Lehmann's and Ritz's bounds from two functions for a quadratic-plus-quartic potential in two dimensions

(a) A particle in two dimensions has H = −∇² + V with V = r⁴/20 − r²/4 (ħ²/2m = 1). E₀ < E₁ < … are its levels with angular momentum ℓ = 1. Enclose E₀ and E₁ with 2 × 2 matrices.
(b) As in (a), with ℓ = 3.

Bounds, including those on roots, are rounded outwards (lower ones down, upper ones up). Percentage gaps come from the rounded numbers as printed.

(a) Writing ψ = re^(iθ)f(r) makes f a radial function in 4 dimensions, with ∇²f = f″ + 3f′/r and weight r³.

The harmonic potential V₀ = 4r²/9 has levels eₙ = (2/3)(4n + 4). Since
  V − V₀ + 49/20 = r⁴/20 − 25r²/36 + 49/20 = (1/20)(r² − 7)² + r²/180 ≥ 0
min–max gives E₂ ≥ 8 − 49/20 = 111/20 > 11/2.

Put K = H − 11/2, and take χ₁ = φ = e^(−r²/3) and χ₂ = r²φ. Then Kχ₁ = (r⁴/20 − 25r²/36 − 17/6)φ and Kχ₂ = (r⁶/20 − 25r⁴/36 − r²/6 − 8)φ. Averaging over the normalized φ², ⟨rⁿ⁺²⟩/⟨rⁿ⟩ = 3(n + 4)/4, so ⟨r²⟩ = 3, ⟨r⁴⟩ = 27/2, ⟨r⁶⟩ = 81, ⟨r⁸⟩ = 1215/2, ⟨r¹⁰⟩ = 10935/2 and ⟨r¹²⟩ = 229635/4. Then
  A₁₁ = (χ₁, Kχ₁) = ⟨r⁴/20 − 25r²/36 − 17/6⟩ = 27/40 − 25/12 − 17/6 = −509/120
  A₁₂ = (χ₁, Kχ₂) = ⟨r⁶/20 − 25r⁴/36 − r²/6 − 8⟩ = 81/20 − 75/8 − 1/2 − 8 = −553/40
  A₂₂ = (χ₂, Kχ₂) = ⟨r⁸/20 − 25r⁶/36 − r⁴/6 − 8r²⟩ = 243/8 − 225/4 − 9/4 − 24 = −417/8
  B₁₁ = (Kχ₁, Kχ₁) = ⟨r⁸/400 − 5r⁶/72 + 1289r⁴/6480 + 425r²/108 + 289/36⟩ = 243/160 − 45/8 + 1289/480 + 425/36 + 289/36 = 1473/80
  B₁₂ = (Kχ₁, Kχ₂) = ⟨r¹⁰/400 − 5r⁸/72 + 2153r⁶/6480 + 101r⁴/60 + 217r²/36 + 68/3⟩ = 2187/160 − 675/16 + 2153/80 + 909/40 + 217/12 + 68/3 = 9899/160
  B₂₂ = (Kχ₂, Kχ₂) = ⟨r¹²/400 − 5r¹⁰/72 + 3017r⁸/6480 − 307r⁶/540 + 401r⁴/36 + 8r²/3 + 64⟩ = 45927/320 − 6075/16 + 9051/32 − 921/20 + 1203/8 + 8 + 64 = 71361/320
and the overlaps are S = [[1, 3], [3, 27/2]]. A is negative definite, with determinant 23973/800.

Write E = 11/2 − s. Ritz's det(A + sS) = 0 is 1200s² − 7050s + 7991 = 0, with roots of at least 4.34 and 1.534. Lehmann's det(B + sA) = 0 is 383568s² − 2495815s + 3562276 = 0, with roots of at most 4.393 and 2.115. The latter is Ritz's method for 1/K on the vectors Kχ, and gives lower bounds on E₀ and E₁, since K has no third negative level.

So 1.107 ≤ E₀ ≤ 1.160 and 3.385 ≤ E₁ ≤ 3.966, gaps of 1.9% and 21% of the numerical spacing. The uncertified numerical values are 1.1310 and 3.8553.

(b) Writing ψ = r³e^(3iθ)f(r) makes f a radial function in 8 dimensions, with ∇²f = f″ + 7f′/r and weight r⁷.

The harmonic potential V₀ = 9r²/16 has levels eₙ = (3/4)(4n + 8). Since
  V − V₀ + 10/3 = r⁴/20 − 13r²/16 + 10/3 = (1/20)(r² − 65/8)² + 25/768 ≥ 0
min–max gives E₂ ≥ 12 − 10/3 = 26/3.

Put K = H − 26/3, and take χ₁ = φ = r e^(−r²/2) and χ₂ = r²φ. Then Kχ₁ = (r⁴/20 − 5r²/4 + 4/3 − 7/r²)φ and Kχ₂ = (r⁶/20 − 5r⁴/4 + 16r²/3 − 27)φ. Averaging over the normalized φ², ⟨rⁿ⁺²⟩/⟨rⁿ⟩ = (n + 10)/2, so ⟨1/r⁴⟩ = 1/12, ⟨1/r²⟩ = 1/4, ⟨r²⟩ = 5, ⟨r⁴⟩ = 30, ⟨r⁶⟩ = 210, ⟨r⁸⟩ = 1680, ⟨r¹⁰⟩ = 15120 and ⟨r¹²⟩ = 151200. Then
  A₁₁ = (χ₁, Kχ₁) = ⟨r⁴/20 − 5r²/4 + 4/3 − 7/r²⟩ = 3/2 − 25/4 + 4/3 − 7/4 = −31/6
  A₁₂ = (χ₁, Kχ₂) = ⟨r⁶/20 − 5r⁴/4 + 16r²/3 − 27⟩ = 21/2 − 75/2 + 80/3 − 27 = −82/3
  A₂₂ = (χ₂, Kχ₂) = ⟨r⁸/20 − 5r⁶/4 + 16r⁴/3 − 27r²⟩ = 84 − 525/2 + 160 − 135 = −307/2
  B₁₁ = (Kχ₁, Kχ₁) = ⟨r⁸/400 − r⁶/8 + 407r⁴/240 − 121r²/30 + 347/18 − 56/(3r²) + 49/r⁴⟩ = 21/5 − 105/4 + 407/8 − 121/6 + 347/18 − 14/3 + 49/12 = 9847/360
  B₁₂ = (Kχ₁, Kχ₂) = ⟨r¹⁰/400 − r⁸/8 + 91r⁶/48 − 301r⁴/30 + 893r²/18 − 220/3 + 189/r²⟩ = 189/5 − 210 + 3185/8 − 301 + 4465/18 − 220/3 + 189/4 = 52883/360
  B₂₂ = (Kχ₂, Kχ₂) = ⟨r¹²/400 − r¹⁰/8 + 503r⁸/240 − 481r⁶/30 + 1727r⁴/18 − 288r² + 729⟩ = 378 − 1890 + 3521 − 3367 + 8635/3 − 1440 + 729 = 2428/3
and the overlaps are S = [[1, 5], [5, 30]]. A is negative definite, with determinant 1655/36.

Write E = 26/3 − s. Ritz's det(A + sS) = 0 is 180s² − 1266s + 1655 = 0, with roots of at least 5.297 and 1.735. Lehmann's det(B + sA) = 0 is 5958000s² − 45337380s + 72410231 = 0, with roots of at most 5.329 and 2.281.

So 3.337 ≤ E₀ ≤ 3.370 and 6.385 ≤ E₁ ≤ 6.932, gaps of 0.95% and 16% of the numerical spacing. The uncertified numerical values are 3.3539 and 6.8187.